Three-index inequalities that P, Q and G leave violated

Example 1: the molecule FH₄NSi (SMILES N[SiH2]F) with its Si–F bond stretched to 2.45 Å, in the valence orbitals of 6-31G

The molecule FH₄NSi (SMILES N[SiH2]F), with its Si–F bond stretched from 1.61 to 2.45 Å. Its nuclei are fixed at these points, in Å:
N 0.054 0.249 −1.514
Si −0.033 −0.659 −0.064
F 0.063 1.047 1.692
H4 0.067 −0.216 −2.405
H5 −0.442 1.124 −1.577
H6 −1.275 −1.373 0.216
H7 1.167 −1.471 0.036
We keep 20 electrons in 16 localized RHF/6-31G valence orbitals, freeze 14 core electrons and leave out everything beyond the span of the intrinsic atomic orbitals (built on a minimal ANO-RCC basis). Filled in Hartree–Fock: 1 = p(N), 2 = σ(N–Si), 3 = σ(N–H4), 4 = σ(N–H5), 5 = σ(Si–F), 6 = σ(Si–H6), 7 = σ(Si–H7), 8 = s(F), 9 = p(F), 10 = p′(F). Empty: 11 = σ*(N–Si), 12 = σ*(N–H4), 13 = σ*(N–H5), 14 = σ*(Si–F), 15 = σ*(Si–H6), 16 = σ*(Si–H7).

H is the Hamiltonian in these orbitals, defined by its integrals rounded to doubles, and E₀ is its lowest singlet energy, in this finite basis and not the continuum. Energies are in millihartree, measured from the Hartree–Fock energy, rounded to −444.98679 hartree. Hartree–Fock means the solution that our iterations reach, which need not be the lowest. Bounds are proved, rounding errors included, and other numbers are only computed. The bounds are rounded outwards, and the windows between them come from the printed numbers. A solve can stop short of its optimum, usually by under 0.1 millihartree, so two solves of the same program can differ slightly.

A lower bound L comes from a semidefinite program that writes H − L as a sum of squares, plus terms that vanish at this electron number and spin. The P, Q and G conditions supply the squares O†O in which O is a sum of terms a_p a_q (P), of terms a†_p a†_q (Q), or of terms a†_p a_q and a constant (G). The T2′ condition supplies (C + u)†(C + u) + (C + v)(C + v)†, whose three-body parts cancel. Here C is a sum of cubic terms a†_p a_q a_r, and u and v are sums of single annihilators. The T1 condition supplies C†C + CC† with C a sum of terms a_p a_q a_r. For a singlet, T1 and T2′ each split by the spin of C, into a doublet and a quartet part. The quartet part of T2′ has no u or v, so it is plain T2. The dual program minimizes the energy over one- and two-electron density matrices that give the vanishing terms a zero mean and no allowed square a negative one. No real state need have these relaxed density matrices. A square's mean is a quadratic form in its coefficients, so each condition says that this form's matrix has no negative eigenvalue. To write it, we normal-order the terms with respect to Hartree–Fock, and count distinct products of spin-orbital operators as orthonormal.

An upper bound comes from a trial state, for which we try two or more choices of orbitals and starting point, suggested by a rough solve with the whole T2′ doublet, and keep the most promising. Apart from the bound, we compute the state's second-order perturbation correction, from a random sample of its terms if there are too many to sum.

A selected-CI trial state of about 1.4 million determinants in localized orbitals gives E₀ ≤ −122.3, and second-order perturbation theory would lower its energy by less than 0.01. P, Q and G give E₀ ≥ −161.3, so the window between the bounds is 39.0 wide.

We show by hand that no state has the relaxed density matrices of P, Q and G. Any C that is cubic in creators and annihilators has {C†, C} = C†C + CC† ≥ 0, and this anticommutator is at most a two-electron operator. To find short C that violate it, we take the terms that weigh most in the lowest eigenvectors of the T1 and T2 matrices, up to 900 for each spin and symmetry, and run a beam search over sums of up to four of them. Here are a few, picked for both violation and variety, with their coefficients rounded to integers. Spin orbitals are written as an orbital's number and a spin, n is a†a, and means are in thousandths. Everything is real, so ⟨{B†, A}⟩ = ⟨{A†, B}⟩.

Inequality 1 is of type T2, on 4 = σ(N–H5), 13 = σ*(N–H5) and 14 = σ*(Si–F).
Let C = a†14↓ a13↑ a4↑.
{C†, C} = n14↓ + n4↑ n13↑ − n4↑ n14↓ − n13↑ n14↓
operator | trial state | relaxed
n14↓ | 38.7 | 55.7
n4↑ n13↑ | 1.3 | 1.3
n4↑ n14↓ | 38.0 | 48.6
n13↑ n14↓ | 0.7 | 10.2
At the relaxed density matrices:
⟨{C†, C}⟩ = 55.7 + 1.3 − 48.6 − 10.2 = −1.8
That is negative, where the trial state gives 1.3. Imposing T2′ on this triple of orbitals, with every choice of spins and any u and v, raises the lower bound by 0.06.

Inequality 2 is of type T1, on 7 = σ(Si–H7), 14 = σ*(Si–F) and 16 = σ*(Si–H7).
Let C = a16↑ a14↑ a7↑.
{C†, C} = 1 − n7↑ − n14↑ − n16↑ + n7↑ n14↑ + n7↑ n16↑ + n14↑ n16↑
operator | trial state | relaxed
n7↑ | 987.98 | 982.85
n14↑ | 38.65 | 55.68
n16↑ | 13.93 | 18.91
n7↑ n14↑ | 37.54 | 45.42
n7↑ n16↑ | 3.64 | 2.74
n14↑ n16↑ | 0.67 | 7.80
At the relaxed density matrices:
⟨{C†, C}⟩ = 1000 − 982.85 − 55.68 − 18.91 + 45.42 + 2.74 + 7.80 = −1.48
That is negative, where the trial state gives 1.29. Imposing T1 on this triple of orbitals, with every choice of spins, raises the lower bound by 0.03.

Inequality 3 is of type T1, on 6 = σ(Si–H6), 7 = σ(Si–H7), 15 = σ*(Si–H6) and 16 = σ*(Si–H7).
Let A = a15↑ a7↑ a16↓ and B = a15↑ a6↑ a16↓.
{A†, A} = 1 − n7↑ − n15↑ − n16↓ + n7↑ n15↑ + n7↑ n16↓ + n15↑ n16↓
{B†, B} = 1 − n6↑ − n15↑ − n16↓ + n6↑ n15↑ + n6↑ n16↓ + n15↑ n16↓
{A†, B} = −a†7↑ a6↑ + n15↑ a†7↑ a6↑ + n16↓ a†7↑ a6↑
operator | trial state | relaxed
n7↑ | 988.0 | 982.8
n15↑ | 15.6 | 20.2
n16↓ | 13.9 | 18.9
n7↑ n15↑ | 14.8 | 11.8
n7↑ n16↓ | 3.7 | 2.6
n15↑ n16↓ | 0.8 | 7.8
a†7↑ a6↑ | 1.9 | 0.3
n15↑ a†7↑ a6↑ | 1.3 | 1.3
n16↓ a†7↑ a6↑ | 1.2 | 1.0
n6↑ | 988.1 | 982.5
n6↑ n15↑ | 5.3 | 3.6
n6↑ n16↓ | 13.3 | 10.6
At the relaxed density matrices:
⟨{A†, A}⟩ = 1000 − 982.8 − 20.2 − 18.9 + 11.8 + 2.6 + 7.8 = 0.3
⟨{B†, B}⟩ = 1000 − 982.5 − 20.2 − 18.9 + 3.6 + 10.6 + 7.8 = 0.4
⟨{A†, B}⟩ = −0.3 + 1.3 + 1.0 = 2.0
Take C = A − B. Then ⟨{C†, C}⟩ = 0.3 + 0.4 − 2·2.0 = −3.3.
That is negative, where the trial state gives 2.4. Imposing T1 on these triples of orbitals, with every choice of spins, raises the lower bound by 0.13.

Inequality 4 is of type T2, on 6 = σ(Si–H6), 7 = σ(Si–H7) and 14 = σ*(Si–F).
Let A = a†7↓ a6↓ a7↑ and B = a†7↓ a14↓ a14↑.
{A†, A} = n7↓ + n6↓ n7↑ − n7↑ n7↓ − n6↓ n7↓
{B†, B} = n7↓ − n7↓ n14↑ + n14↑ n14↓ − n7↓ n14↓
{A†, B} = a†7↑ a†6↓ a14↓ a14↑
operator | trial state | relaxed
n7↓ | 987.98 | 982.85
n6↓ n7↑ | 976.73 | 974.41
n7↑ n7↓ | 986.31 | 982.30
n6↓ n7↓ | 976.26 | 974.57
a†7↑ a†6↓ a14↓ a14↑ | −10.47 | −40.42
n7↓ n14↑ | 37.62 | 46.05
n14↑ n14↓ | 24.97 | 33.35
n7↓ n14↓ | 37.54 | 45.42
At the relaxed density matrices:
⟨{A†, A}⟩ = 982.85 + 974.41 − 982.30 − 974.57 = 0.39
⟨{B†, B}⟩ = 982.85 − 46.05 + 33.35 − 45.42 = 924.73
⟨{A†, B}⟩ = −40.42
Take C = 20A + B. Then ⟨{C†, C}⟩ = 400·0.39 + 924.73 − 40·40.42 = −536.07.
That is negative, where the trial state gives 1374.99. Imposing T2′ on these triples of orbitals, with every choice of spins and any u and v, raises the lower bound by 0.19.

Inequality 5 is of type T1, on 6 = σ(Si–H6), 7 = σ(Si–H7), 14 = σ*(Si–F), 15 = σ*(Si–H6) and 16 = σ*(Si–H7).
Let A = a16↑ a15↑ a6↑, B = a16↑ a15↑ a7↑ and D = a16↑ a14↑ a7↑.
{A†, A} = 1 − n6↑ − n15↑ − n16↑ + n6↑ n15↑ + n6↑ n16↑ + n15↑ n16↑
{B†, B} = 1 − n7↑ − n15↑ − n16↑ + n7↑ n15↑ + n7↑ n16↑ + n15↑ n16↑
{D†, D} = 1 − n7↑ − n14↑ − n16↑ + n7↑ n14↑ + n7↑ n16↑ + n14↑ n16↑
{A†, B} = −a†6↑ a7↑ + n15↑ a†6↑ a7↑ + n16↑ a†6↑ a7↑
{A†, D} = a†6↑ a†15↑ a14↑ a7↑
{B†, D} = −a†15↑ a14↑ + n7↑ a†15↑ a14↑ + n16↑ a†15↑ a14↑
operator | trial state | relaxed
n6↑ | 988.1 | 982.5
n15↑ | 15.6 | 20.2
n16↑ | 13.9 | 18.9
n6↑ n15↑ | 5.3 | 3.6
n6↑ n16↑ | 13.1 | 10.6
n15↑ n16↑ | 0.3 | 7.7
a†6↑ a7↑ | 1.9 | 0.3
n15↑ a†6↑ a7↑ | 1.3 | 1.3
n16↑ a†6↑ a7↑ | 1.3 | 1.3
a†6↑ a†15↑ a14↑ a7↑ | 0.2 | 0.5
n7↑ | 988.0 | 982.8
n7↑ n15↑ | 14.8 | 11.8
n7↑ n16↑ | 3.6 | 2.7
a†15↑ a14↑ | 6.8 | 9.0
n7↑ a†15↑ a14↑ | 6.8 | 10.0
n16↑ a†15↑ a14↑ | 0.1 | −1.4
n14↑ | 38.7 | 55.7
n7↑ n14↑ | 37.5 | 45.4
n14↑ n16↑ | 0.7 | 7.8
At the relaxed density matrices:
⟨{A†, A}⟩ = 1000 − 982.5 − 20.2 − 18.9 + 3.6 + 10.6 + 7.7 = 0.3
⟨{B†, B}⟩ = 1000 − 982.8 − 20.2 − 18.9 + 11.8 + 2.7 + 7.7 = 0.3
⟨{D†, D}⟩ = 1000 − 982.8 − 55.7 − 18.9 + 45.4 + 2.7 + 7.8 = −1.5
⟨{A†, B}⟩ = −0.3 + 1.3 + 1.3 = 2.3
⟨{A†, D}⟩ = 0.5
⟨{B†, D}⟩ = −9.0 + 10.0 − 1.4 = −0.4
Take C = A − B − D. Then ⟨{C†, C}⟩ = 0.3 + 0.3 − 1.5 − 2·2.3 − 2·0.5 − 2·0.4 = −7.3.
That is negative, where the trial state gives 1.9. Imposing T1 on these triples of orbitals, with every choice of spins, raises the lower bound by 0.17.

Inequality 6 is of type T1, on 5 = σ(Si–F), 6 = σ(Si–H6), 14 = σ*(Si–F) and 15 = σ*(Si–H6).
Let A = a14↑ a6↑ a15↓, B = a14↑ a5↑ a15↓ and D = a6↑ a5↑ a5↓.
{A†, A} = 1 − n6↑ − n14↑ − n15↓ + n6↑ n14↑ + n6↑ n15↓ + n14↑ n15↓
{B†, B} = 1 − n5↑ − n14↑ − n15↓ + n5↑ n14↑ + n5↑ n15↓ + n14↑ n15↓
{D†, D} = 1 − n5↑ − n6↑ − n5↓ + n5↑ n6↑ + n5↑ n5↓ + n5↓ n6↑
{A†, B} = −a†6↑ a5↑ + n14↑ a†6↑ a5↑ + n15↓ a†6↑ a5↑
{A†, D} = −a†14↑ a†15↓ a5↓ a5↑
{B†, D} = a†14↑ a†15↓ a5↓ a6↑
operator | trial state | relaxed
n6↑ | 988.08 | 982.51
n14↑ | 38.65 | 55.68
n15↓ | 15.65 | 20.16
n6↑ n14↑ | 37.52 | 45.22
n6↑ n15↓ | 5.43 | 3.48
n14↑ n15↓ | 2.24 | 9.56
a†6↑ a5↑ | 0.97 | 0.89
n14↑ a†6↑ a5↑ | 0.71 | 2.04
n15↓ a†6↑ a5↑ | 0.67 | 0.88
a†14↑ a†15↓ a5↓ a5↑ | −31.26 | −35.64
n5↑ | 961.70 | 956.22
n5↑ n14↑ | 5.36 | 16.63
n5↑ n15↓ | 13.56 | 13.53
a†14↑ a†15↓ a5↓ a6↑ | −6.78 | −17.73
n5↓ | 961.70 | 956.22
n5↑ n6↑ | 950.21 | 944.39
n5↑ n5↓ | 951.65 | 942.67
n5↓ n6↑ | 950.48 | 944.89
At the relaxed density matrices:
⟨{A†, A}⟩ = 1000 − 982.51 − 55.68 − 20.16 + 45.22 + 3.48 + 9.56 = −0.09
⟨{B†, B}⟩ = 1000 − 956.22 − 55.68 − 20.16 + 16.63 + 13.53 + 9.56 = 7.66
⟨{D†, D}⟩ = 1000 − 956.22 − 982.51 − 956.22 + 944.39 + 942.67 + 944.89 = 937.00
⟨{A†, B}⟩ = −0.89 + 2.04 + 0.88 = 2.03
⟨{A†, D}⟩ = 35.64
⟨{B†, D}⟩ = −17.73
Take C = 20A − 6B − D. Then ⟨{C†, C}⟩ = −400·0.09 + 36·7.66 + 937.00 − 240·2.03 − 40·35.64 − 12·17.73 = −948.80.
That is negative, where the trial state gives 820.46. Imposing T1 on these triples of orbitals, with every choice of spins, raises the lower bound by 0.08.

Inequality 7 is of type T2, on 1 = p(N), 7 = σ(Si–H7), 15 = σ*(Si–H6) and 16 = σ*(Si–H7).
Let A = a†1↑ a16↑ a7↑, B = a†1↓ a16↓ a7↑, D = a†1↑ a15↑ a7↑ and F = a†1↓ a15↓ a7↑.
{A†, A} = n1↑ − n1↑ n7↑ − n1↑ n16↑ + n7↑ n16↑
{B†, B} = n1↓ − n1↓ n7↑ + n7↑ n16↓ − n1↓ n16↓
{D†, D} = n1↑ − n1↑ n7↑ − n1↑ n15↑ + n7↑ n15↑
{F†, F} = n1↓ − n1↓ n7↑ + n7↑ n15↓ − n1↓ n15↓
{A†, B} = a†16↑ a†1↓ a16↓ a1↑
{A†, D} = −n1↑ a†16↑ a15↑ + n7↑ a†16↑ a15↑
{A†, F} = a†16↑ a†1↓ a15↓ a1↑
{B†, D} = a†1↑ a†16↓ a1↓ a15↑
{B†, F} = n7↑ a†16↓ a15↓ − n1↓ a†16↓ a15↓
{D†, F} = a†15↑ a†1↓ a15↓ a1↑
operator | trial state | relaxed
n1↑ | 994.7 | 984.8
n1↑ n7↑ | 982.8 | 974.9
n1↑ n16↑ | 12.9 | 11.9
n7↑ n16↑ | 3.6 | 2.7
a†16↑ a†1↓ a16↓ a1↑ | 0.6 | 0.2
n1↑ a†16↑ a15↑ | 4.1 | 5.6
n7↑ a†16↑ a15↑ | 1.7 | 1.3
a†16↑ a†1↓ a15↓ a1↑ | −0.8 | −2.6
n1↓ | 994.7 | 984.8
n1↓ n7↑ | 983.0 | 974.6
n7↑ n16↓ | 3.7 | 2.6
n1↓ n16↓ | 12.9 | 11.9
a†1↑ a†16↓ a1↓ a15↑ | −0.8 | −2.6
n7↑ a†16↓ a15↓ | 1.7 | 1.6
n1↓ a†16↓ a15↓ | 4.1 | 5.6
n1↑ n15↑ | 13.7 | 11.6
n7↑ n15↑ | 14.8 | 11.8
a†15↑ a†1↓ a15↓ a1↑ | 1.1 | 0.8
n7↑ n15↓ | 14.9 | 11.8
n1↓ n15↓ | 13.7 | 11.6
At the relaxed density matrices:
⟨{A†, A}⟩ = 984.8 − 974.9 − 11.9 + 2.7 = 0.7
⟨{B†, B}⟩ = 984.8 − 974.6 + 2.6 − 11.9 = 0.9
⟨{D†, D}⟩ = 984.8 − 974.9 − 11.6 + 11.8 = 10.1
⟨{F†, F}⟩ = 984.8 − 974.6 + 11.8 − 11.6 = 10.4
⟨{A†, B}⟩ = 0.2
⟨{A†, D}⟩ = −5.6 + 1.3 = −4.3
⟨{A†, F}⟩ = −2.6
⟨{B†, D}⟩ = −2.6
⟨{B†, F}⟩ = 1.6 − 5.6 = −4.0
⟨{D†, F}⟩ = 0.8
Take C = 2A + 2B + D + F. Then ⟨{C†, C}⟩ = 4·0.7 + 4·0.9 + 10.1 + 10.4 + 8·0.2 − 4·4.3 − 4·2.6 − 4·2.6 − 4·4.0 + 2·0.8 = −23.9.
That is negative, where the trial state gives 27.7. Imposing T2′ on these triples of orbitals, with every choice of spins and any u and v, raises the lower bound by 0.06.

Now we try longer operators. For each condition below we find the lowest eigenvector of its whole matrix at the relaxed density matrices of P, Q and G. We rank its cubic terms by their squared coefficient times their diagonal element's height above that eigenvalue. We take the highest, with every choice of spins on the same orbitals, and impose the condition on those alone, with any u and v for T2′. The eigenvalues are those of that smaller matrix, in thousandths. A negative eigenvalue is a violation, and any above −0.05 is shown as 0.

T1 doublet:
cubic terms | lowest eigenvalue | fifth | E₀ ≥ | gain
13 | −7.1 | 0 | −160.7 | 0.6
44 | −10.2 | −3.0 | −159.8 | 1.5
134 | −13.1 | −7.2 | −156.9 | 4.4
395 | −14.3 | −9.6 | −152.1 | 9.2
1360 (all) | −14.6 | −12.7 | −139.9 | 21.4

T1 quartet:
cubic terms | lowest eigenvalue | fifth | E₀ ≥ | gain
10 | −2.5 | 0 | −161.2 | 0.1
30 | −4.9 | 0 | −160.9 | 0.4
100 | −5.9 | −3.1 | −159.9 | 1.4
560 (all) | −6.3 | −4.7 | −155.2 | 6.1

T2 quartet:
cubic terms | lowest eigenvalue | fifth | E₀ ≥ | gain
10 | −2.0 | 0 | −161.2 | 0.1
30 | −5.0 | −0.5 | −160.4 | 0.9
100 | −9.1 | −3.4 | −158.1 | 3.2
300 | −11.0 | −6.3 | −154.5 | 6.8
1920 (all) | −11.9 | −10.5 | −139.4 | 21.9

T2′ doublet:
cubic terms | lowest eigenvalue | fifth | E₀ ≥ | gain
13 | −0.4 | 0 | −161.3 | 0.0
45 | −8.0 | −1.6 | −159.9 | 1.4
164 | −19.0 | −7.6 | −154.4 | 6.9
463 | −27.0 | −17.2 | −144.1 | 17.2
1420 | −31.4 | −24.7 | −129.1 | 32.2
4096 (all) | −32.6 | −28.5 | −123.2 | 38.1

Example 2: V(NH)O₂⁻ (singlet), in the valence orbitals of 6-31G

The definitions and methods carry over from above, with every symbol now referring to this example.

V(NH)O₂⁻, trigonal planar at the metal. Its nuclei are fixed at these points, in Å:
V 0 0 −0.032
N 0 0 1.668
H 0 0 2.688
O4 0 −1.42 −0.852
O5 0 1.42 −0.852
We keep 24 electrons in 19 localized RHF/6-31G valence orbitals, freeze 24 core electrons and leave out everything beyond the span of the intrinsic atomic orbitals (built on a minimal ANO-RCC basis, with no 4p shell on V). Filled in Hartree–Fock: 1 = σ(V–N), 2 = πx(V–N), 3 = σ(V–O4), 4 = πx(V–O4), 5 = σ(V–O5), 6 = πx(V–O5), 7 = py(N), 8 = σ(N–H), 9 = s(O4), 10 = p(O4), 11 = s(O5), 12 = p(O5). Empty: 13 = sd(V), 14 = σ*(O4–V–O5), 15 = sd′(V), 16 = πx*(V–N), 17 = σ*′(O4–V–O5), 18 = σ*′′(O4–V–O5), 19 = σ*(N–H).

Energies are in millihartree, measured from the Hartree–Fock energy, rounded to −1147.38772 hartree.

A selected-CI trial state of about 500,000 determinants in natural orbitals gives E₀ ≤ −300.4, and second-order perturbation theory would lower its energy by 2.0. P, Q and G give E₀ ≥ −374.9, so the window between the bounds is 74.5 wide.

Inequality 1 is of type T1, on 4 = πx(V–O4), 6 = πx(V–O5) and 17 = σ*′(O4–V–O5).
Let C = a17↑ a6↑ a4↑.
{C†, C} = 1 − n4↑ − n6↑ − n17↑ + n4↑ n6↑ + n4↑ n17↑ + n6↑ n17↑
operator | trial state | relaxed
n4↑ | 965.7 | 949.6
n6↑ | 965.7 | 949.6
n17↑ | 54.2 | 57.5
n4↑ n6↑ | 932.2 | 914.5
n4↑ n17↑ | 27.4 | 17.8
n6↑ n17↑ | 27.4 | 17.8
At the relaxed density matrices:
⟨{C†, C}⟩ = 1000 − 949.6 − 949.6 − 57.5 + 914.5 + 17.8 + 17.8 = −6.6
That is negative, where the trial state gives 1.4. Imposing T1 on this triple of orbitals, with every choice of spins, raises the lower bound by 0.14.

Inequality 2 is of type T2, on 8 = σ(N–H), 13 = sd(V), 15 = sd′(V) and 19 = σ*(N–H).
Let A = a†13↓ a19↑ a8↑ and B = a†13↓ a15↑ a8↑.
{A†, A} = n13↓ + n8↑ n19↑ − n8↑ n13↓ − n13↓ n19↑
{B†, B} = n13↓ + n8↑ n15↑ − n8↑ n13↓ − n13↓ n15↑
{A†, B} = n8↑ a†19↑ a15↑ − n13↓ a†19↑ a15↑
operator | trial state | relaxed
n13↓ | 24.13 | 144.45
n8↑ n19↑ | 1.72 | 2.41
n8↑ n13↓ | 23.77 | 138.46
n13↓ n19↑ | 0.34 | 14.01
n8↑ a†19↑ a15↑ | −1.34 | −3.14
n13↓ a†19↑ a15↑ | −0.06 | −1.05
n8↑ n15↑ | 13.96 | 26.93
n13↓ n15↑ | 0.82 | 16.38
At the relaxed density matrices:
⟨{A†, A}⟩ = 144.45 + 2.41 − 138.46 − 14.01 = −5.61
⟨{B†, B}⟩ = 144.45 + 26.93 − 138.46 − 16.38 = 16.54
⟨{A†, B}⟩ = −3.14 + 1.05 = −2.09
Take C = 6A + B. Then ⟨{C†, C}⟩ = −36·5.61 + 16.54 − 12·2.09 = −210.50.
That is negative, where the trial state gives 60.78. Imposing T2′ on these triples of orbitals, with every choice of spins and any u and v, raises the lower bound by 0.18.

Inequality 3 is of type T1, on 7 = py(N), 8 = σ(N–H) and 19 = σ*(N–H).
Let A = a19↑ a8↑ a7↓ and B = a8↑ a7↑ a19↓.
{A†, A} = 1 − n8↑ − n19↑ − n7↓ + n8↑ n19↑ + n7↓ n8↑ + n7↓ n19↑
{B†, B} = 1 − n7↑ − n8↑ − n19↓ + n7↑ n8↑ + n7↑ n19↓ + n8↑ n19↓
{A†, B} = −a†19↑ a†7↓ a19↓ a7↑
operator | trial state | relaxed
n8↑ | 986.4 | 981.7
n19↑ | 12.1 | 18.0
n7↓ | 984.1 | 947.8
n8↑ n19↑ | 1.7 | 2.4
n7↓ n8↑ | 971.2 | 932.9
n7↓ n19↑ | 11.4 | 9.7
a†19↑ a†7↓ a19↓ a7↑ | −0.1 | −1.2
n7↑ | 984.1 | 947.8
n19↓ | 12.1 | 18.0
n7↑ n8↑ | 971.0 | 932.4
n7↑ n19↓ | 11.4 | 9.7
n8↑ n19↓ | 3.0 | 3.6
At the relaxed density matrices:
⟨{A†, A}⟩ = 1000 − 981.7 − 18.0 − 947.8 + 2.4 + 932.9 + 9.7 = −2.5
⟨{B†, B}⟩ = 1000 − 947.8 − 981.7 − 18.0 + 932.4 + 9.7 + 3.6 = −1.8
⟨{A†, B}⟩ = 1.2
Take C = A − B. Then ⟨{C†, C}⟩ = −2.5 − 1.8 − 2·1.2 = −6.7.
That is negative, where the trial state gives 4.3. Imposing T1 on these triples of orbitals, with every choice of spins, raises the lower bound by 0.15.

Inequality 4 is of type T2, on 2 = πx(V–N), 16 = πx*(V–N) and 18 = σ*′′(O4–V–O5).
Let A = a†18↑ a16↑ a2↑ and B = a†18↓ a2↓ a16↑.
{A†, A} = n18↑ + n2↑ n16↑ − n2↑ n18↑ − n16↑ n18↑
{B†, B} = n18↓ + n2↓ n16↑ − n16↑ n18↓ − n2↓ n18↓
{A†, B} = −a†2↑ a†18↓ a2↓ a18↑
operator | trial state | relaxed
n18↑ | 45.8 | 47.5
n2↑ n16↑ | 15.8 | 1.6
n2↑ n18↑ | 39.4 | 35.5
n16↑ n18↑ | 8.3 | 15.3
a†2↑ a†18↓ a2↓ a18↑ | −1.2 | −5.1
n18↓ | 45.8 | 47.5
n2↓ n16↑ | 30.7 | 28.1
n16↑ n18↓ | 10.3 | 19.7
n2↓ n18↓ | 39.4 | 35.5
At the relaxed density matrices:
⟨{A†, A}⟩ = 47.5 + 1.6 − 35.5 − 15.3 = −1.7
⟨{B†, B}⟩ = 47.5 + 28.1 − 19.7 − 35.5 = 20.4
⟨{A†, B}⟩ = 5.1
Take C = 3A − B. Then ⟨{C†, C}⟩ = −9·1.7 + 20.4 − 6·5.1 = −25.5.
That is negative, where the trial state gives 144.7. Imposing T2′ on these triples of orbitals, with every choice of spins and any u and v, raises the lower bound by 0.04.

Inequality 5 is of type T1, on 2 = πx(V–N), 4 = πx(V–O4), 6 = πx(V–O5), 16 = πx*(V–N) and 17 = σ*′(O4–V–O5).
Let A = a16↑ a6↑ a2↑, B = a17↑ a6↑ a2↑ and D = a16↑ a6↑ a4↑.
{A†, A} = 1 − n2↑ − n6↑ − n16↑ + n2↑ n6↑ + n2↑ n16↑ + n6↑ n16↑
{B†, B} = 1 − n2↑ − n6↑ − n17↑ + n2↑ n6↑ + n2↑ n17↑ + n6↑ n17↑
{D†, D} = 1 − n4↑ − n6↑ − n16↑ + n4↑ n6↑ + n4↑ n16↑ + n6↑ n16↑
{A†, B} = −a†16↑ a17↑ + n2↑ a†16↑ a17↑ + n6↑ a†16↑ a17↑
{A†, D} = −a†2↑ a4↑ + n6↑ a†2↑ a4↑ + n16↑ a†2↑ a4↑
{B†, D} = a†2↑ a†17↑ a16↑ a4↑
operator | trial state | relaxed
n2↑ | 949.40 | 926.61
n6↑ | 965.74 | 949.61
n16↑ | 64.58 | 69.95
n2↑ n6↑ | 916.64 | 896.56
n2↑ n16↑ | 15.81 | 1.62
n6↑ n16↑ | 55.56 | 49.43
a†16↑ a17↑ | 0.00 | 0.00
n2↑ a†16↑ a17↑ | 0.01 | 0.00
n6↑ a†16↑ a17↑ | 12.28 | 16.68
a†2↑ a4↑ | 3.61 | 2.58
n6↑ a†2↑ a4↑ | 3.22 | 2.73
n16↑ a†2↑ a4↑ | 2.93 | 3.42
n17↑ | 54.23 | 57.47
n2↑ n17↑ | 50.85 | 44.01
n6↑ n17↑ | 27.38 | 17.77
a†2↑ a†17↑ a16↑ a4↑ | 8.93 | 13.55
n4↑ | 965.73 | 949.62
n4↑ n6↑ | 932.23 | 914.46
n4↑ n16↑ | 55.54 | 49.43
At the relaxed density matrices:
⟨{A†, A}⟩ = 1000 − 926.61 − 949.61 − 69.95 + 896.56 + 1.62 + 49.43 = 1.44
⟨{B†, B}⟩ = 1000 − 926.61 − 949.61 − 57.47 + 896.56 + 44.01 + 17.77 = 24.65
⟨{D†, D}⟩ = 1000 − 949.62 − 949.61 − 69.95 + 914.46 + 49.43 + 49.43 = 44.14
⟨{A†, B}⟩ = 0.00 + 0.00 + 16.68 = 16.68
⟨{A†, D}⟩ = −2.58 + 2.73 + 3.42 = 3.57
⟨{B†, D}⟩ = 13.55
Take C = 8A − 4B + D. Then ⟨{C†, C}⟩ = 64·1.44 + 16·24.65 + 44.14 − 64·16.68 + 16·3.57 − 8·13.55 = −588.10.
That is negative, where the trial state gives 168.48. Imposing T1 on these triples of orbitals, with every choice of spins, raises the lower bound by 0.16.

Inequality 6 is of type T1, on 1 = σ(V–N), 2 = πx(V–N), 4 = πx(V–O4), 6 = πx(V–O5), 16 = πx*(V–N), 17 = σ*′(O4–V–O5) and 19 = σ*(N–H).
Let A = a16↑ a4↑ a2↑, B = a17↑ a4↑ a2↑, D = a16↑ a6↑ a4↑ and F = a19↑ a4↑ a1↑.
{A†, A} = 1 − n2↑ − n4↑ − n16↑ + n2↑ n4↑ + n2↑ n16↑ + n4↑ n16↑
{B†, B} = 1 − n2↑ − n4↑ − n17↑ + n2↑ n4↑ + n2↑ n17↑ + n4↑ n17↑
{D†, D} = 1 − n4↑ − n6↑ − n16↑ + n4↑ n6↑ + n4↑ n16↑ + n6↑ n16↑
{F†, F} = 1 − n1↑ − n4↑ − n19↑ + n1↑ n4↑ + n1↑ n19↑ + n4↑ n19↑
{A†, B} = −a†16↑ a17↑ + n2↑ a†16↑ a17↑ + n4↑ a†16↑ a17↑
{A†, D} = a†2↑ a6↑ − n4↑ a†2↑ a6↑ − n16↑ a†2↑ a6↑
{A†, F} = a†2↑ a†16↑ a19↑ a1↑
{B†, D} = −a†2↑ a†17↑ a16↑ a6↑
{B†, F} = a†2↑ a†17↑ a19↑ a1↑
{D†, F} = −a†6↑ a†16↑ a19↑ a1↑
operator | trial state | relaxed
n2↑ | 949.40 | 926.61
n4↑ | 965.73 | 949.62
n16↑ | 64.58 | 69.95
n2↑ n4↑ | 916.63 | 896.56
n2↑ n16↑ | 15.81 | 1.62
n4↑ n16↑ | 55.54 | 49.43
a†16↑ a17↑ | 0.00 | 0.00
n2↑ a†16↑ a17↑ | 0.01 | 0.00
n4↑ a†16↑ a17↑ | −12.30 | −16.68
a†2↑ a6↑ | 3.61 | 2.58
n4↑ a†2↑ a6↑ | 3.23 | 2.73
n16↑ a†2↑ a6↑ | 2.93 | 3.42
a†2↑ a†16↑ a19↑ a1↑ | 0.27 | 1.40
n17↑ | 54.23 | 57.47
n2↑ n17↑ | 50.85 | 44.01
n4↑ n17↑ | 27.39 | 17.77
a†2↑ a†17↑ a16↑ a6↑ | −8.93 | −13.55
a†2↑ a†17↑ a19↑ a1↑ | 0.00 | 0.00
n6↑ | 965.74 | 949.61
n4↑ n6↑ | 932.23 | 914.46
n6↑ n16↑ | 55.56 | 49.43
a†6↑ a†16↑ a19↑ a1↑ | 0.02 | 0.26
n1↑ | 991.40 | 985.78
n19↑ | 12.08 | 18.01
n1↑ n4↑ | 957.44 | 939.12
n1↑ n19↑ | 11.03 | 12.50
n4↑ n19↑ | 11.65 | 13.18
At the relaxed density matrices:
⟨{A†, A}⟩ = 1000 − 926.61 − 949.62 − 69.95 + 896.56 + 1.62 + 49.43 = 1.43
⟨{B†, B}⟩ = 1000 − 926.61 − 949.62 − 57.47 + 896.56 + 44.01 + 17.77 = 24.64
⟨{D†, D}⟩ = 1000 − 949.62 − 949.61 − 69.95 + 914.46 + 49.43 + 49.43 = 44.14
⟨{F†, F}⟩ = 1000 − 985.78 − 949.62 − 18.01 + 939.12 + 12.50 + 13.18 = 11.39
⟨{A†, B}⟩ = 0.00 + 0.00 − 16.68 = −16.68
⟨{A†, D}⟩ = 2.58 − 2.73 − 3.42 = −3.57
⟨{A†, F}⟩ = 1.40
⟨{B†, D}⟩ = 13.55
⟨{B†, F}⟩ = 0.00
⟨{D†, F}⟩ = −0.26
Take C = 8A + 4B − D − F. Then ⟨{C†, C}⟩ = 64·1.43 + 16·24.64 + 44.14 + 11.39 − 64·16.68 + 16·3.57 − 16·1.40 − 8·13.55 + 8·0.00 − 2·0.26 = −600.43.
That is negative, where the trial state gives 174.07. Imposing T1 on these triples of orbitals, with every choice of spins, raises the lower bound by 0.17.

Now we try longer operators.

T1 doublet:
cubic terms | lowest eigenvalue | fifth | E₀ ≥ | gain
13 | −7.6 | 0 | −374.8 | 0.1
41 | −12.1 | 0 | −374.6 | 0.3
143 | −15.9 | −3.7 | −374.1 | 0.8
428 | −18.5 | −10.6 | −370.6 | 4.3
2280 (all) | −19.1 | −16.9 | −353.7 | 21.2

T2 quartet:
cubic terms | lowest eigenvalue | fifth | E₀ ≥ | gain
10 | −2.4 | 0 | −374.9 | 0.0
30 | −9.8 | 0 | −374.7 | 0.2
100 | −15.0 | −2.0 | −374.1 | 0.8
300 | −19.2 | −7.7 | −372.0 | 2.9
3249 (all) | −20.9 | −17.1 | −349.6 | 25.3

T2′ doublet:
cubic terms | lowest eigenvalue | fifth | E₀ ≥ | gain
14 | −9.5 | 0 | −374.7 | 0.2
41 | −30.7 | 0 | −373.5 | 1.4
150 | −48.0 | −5.6 | −369.9 | 5.0
439 | −58.3 | −13.6 | −363.9 | 11.0
1369 | −65.3 | −32.8 | −349.9 | 25.0
6859 (all) | −66.4 | −53.6 | −307.6 | 67.3